Partition function of an Ising spin glass on a preferential-attachment graph

Spins σ = ±1 on sites a to h have H = −ΣJσσ′ over 12 bonds.
J = 1: ac, ag, bg, bh
J = −1: ae, af
J = 2: bc, cd, df
J = −2: ad, be, ch
Bound ln Z at kT = 2.

Bounds are rounded outwards (lower ones down, upper ones up), and the gaps between them come from the printed numbers.

As a trial state, keep only the tree ad, ag, bc, be, bg, ch, df. Correlations multiply along it, with t₁ = tanh(1/2) = 0.4621 and t₂ = tanh(1) = 0.7616, so the other bonds' J⟨σσ⟩ are: ac via gb, t₁²t₂; ae via gb, t₁²t₂; af via d, t₂²; bh via c, −t₂²; cd via bga, −2t₁²t₂². Gibbs–Bogoliubov adds (2t₁²t₂ − 2t₁²t₂²)/T to 8 ln 2 + 5 ln cosh(1) + 2 ln cosh(1/2), so ln Z ≥ 7.993. Retuning the tree's correlations gives 8.114, with bc moving most, to 0.52.

If a random tree contains each bond with probability ρ, then H is the mean of tree models with couplings J/ρ, and convexity bounds ln Z from above. With the two trees
ac, ad, af, ag, bc, be, bh
ad, ae, be, bg, cd, ch, df
equally likely, ln Z ≤ 8 ln 2 + 5 ln cosh(1) + 2 ln cosh(2) ≤ 10.365. Weighting all spanning trees by Π|J| makes ρ = |J| times the effective resistance: it runs from about 0.34 on ac to about 0.76 on be. The unrounded values give 10.302.

Any n sites can hold Σρ ≤ n − 1, and within that limit the best ρ evens out |J|/ρ. Taking the densest part each time, and then contracting it, gives the bonds among a, b, c, d, e, f, h, with Σ|J| = 16 for six tree bonds; then ag, bg, with Σ|J| = 2 for one tree bond. So ln Z ≤ 8 ln 2 + 6 ln cosh(4/3) + ln cosh(1) ≤ 10.224, whatever the signs.

Splitting Z by the relative signs of some spins merges them into one, which feels the sum of their fields. Each line bounds one branch's ln Z with its own best ρ, after any constant ΣJσσ′/T among the merged spins.
a = d: field 3c − e + f + g; −1 + 7 ln 2 + ln cosh(3/2) + 3 ln cosh(4/3) + ln cosh(1) + ln cosh(1/2) ≤ 7.384
a = −d: field −c − e − 3f + g; 1 + 7 ln 2 + ln cosh(3/2) + 2 ln cosh(5/4) + 3 ln cosh(1) ≤ 9.281
a = d = b: field 5c − 3e + f + 2g + h; −1 + 6 ln 2 + ln cosh(5/2) + 2 ln cosh(3/2) + ln cosh(1) + ln cosh(1/2) ≤ 7.2373
a = d = −b: field c + e + f − h; −1 + 6 ln 2 + 2 ln cosh(1) + 2 ln cosh(1/2) ≤ 4.2667
a = −d = b: field c − 3e − 3f + 2g + h; 1 + 6 ln 2 + 2 ln cosh(3/2) + 3 ln cosh(1) ≤ 8.1712
a = −d = −b: field −3c + e − 3f − h; 1 + 6 ln 2 + 3 ln cosh(3/2) + ln cosh(1/2) ≤ 7.8454
a = d = b = c: field −3e + f + 2g − h; 3/2 + 5 ln 2 + ln cosh(3/2) + ln cosh(1) + 2 ln cosh(1/2) ≤ 6.4952
a = d = b = −c: field −3e + f + 2g + 3h; −7/2 + 5 ln 2 + 2 ln cosh(3/2) + ln cosh(1) + ln cosh(1/2) ≤ 2.2306
a = d = −b = c: field e + f − 3h; −1/2 + 5 ln 2 + ln cosh(3/2) + 2 ln cosh(1/2) ≤ 4.0615
a = d = −b = −c: field e + f + h; −3/2 + 5 ln 2 + 3 ln cosh(1/2) ≤ 2.3261
a = −d = b = c: field −3e − 3f + 2g − h; 3/2 + 5 ln 2 + 2 ln cosh(3/2) + ln cosh(1) + ln cosh(1/2) ≤ 7.2306
a = −d = b = −c: field −3e − 3f + 2g + 3h; 1/2 + 5 ln 2 + 3 ln cosh(3/2) + ln cosh(1) ≤ 6.9659
a = −d = −b = c: field e − 3f − 3h; −1/2 + 5 ln 2 + 2 ln cosh(3/2) + ln cosh(1/2) ≤ 4.7968
a = −d = −b = −c: field e − 3f + h; 5/2 + 5 ln 2 + ln cosh(3/2) + 2 ln cosh(1/2) ≤ 7.0615
The table sums Z over the branches, giving each its own retuned tree for the lower bound. The spins are picked greedily for the upper bound, in an untimed search. Gaps are relative to ln Z − 8 ln 2, which by enumeration is 2.860.
spins merged | ln Z ≥ | ln Z ≤ | gap | time
ad | 8.245 | 9.421 | 41% | 0.06 s
adb | 8.368 | 8.930 | 20% | 0.08 s
adbc | 8.404 | 8.405 | 0.035% | 0.01 s

Of three rings of 3 bonds, acd and bch are frustrated; of four rings of 4 bonds, acdf is frustrated. Enumeration gives the levels −12 (×4), −10 (×8), −8 (×16), −6 (×24), … and ln Z = 8.405. Bethe's choice ρ = 1 gives 8.869, which the bounds already show to be too high. At other temperatures, without branching, ln Z is bounded as follows.
T | tree ≥ | exact | reweighted ≤
8 | 5.73 | 5.77 | 5.91
4 | 6.25 | 6.39 | 6.92
1 | 13.46 | 13.69 | 18.75
1/2 | 25.38 | 25.42 | 36.70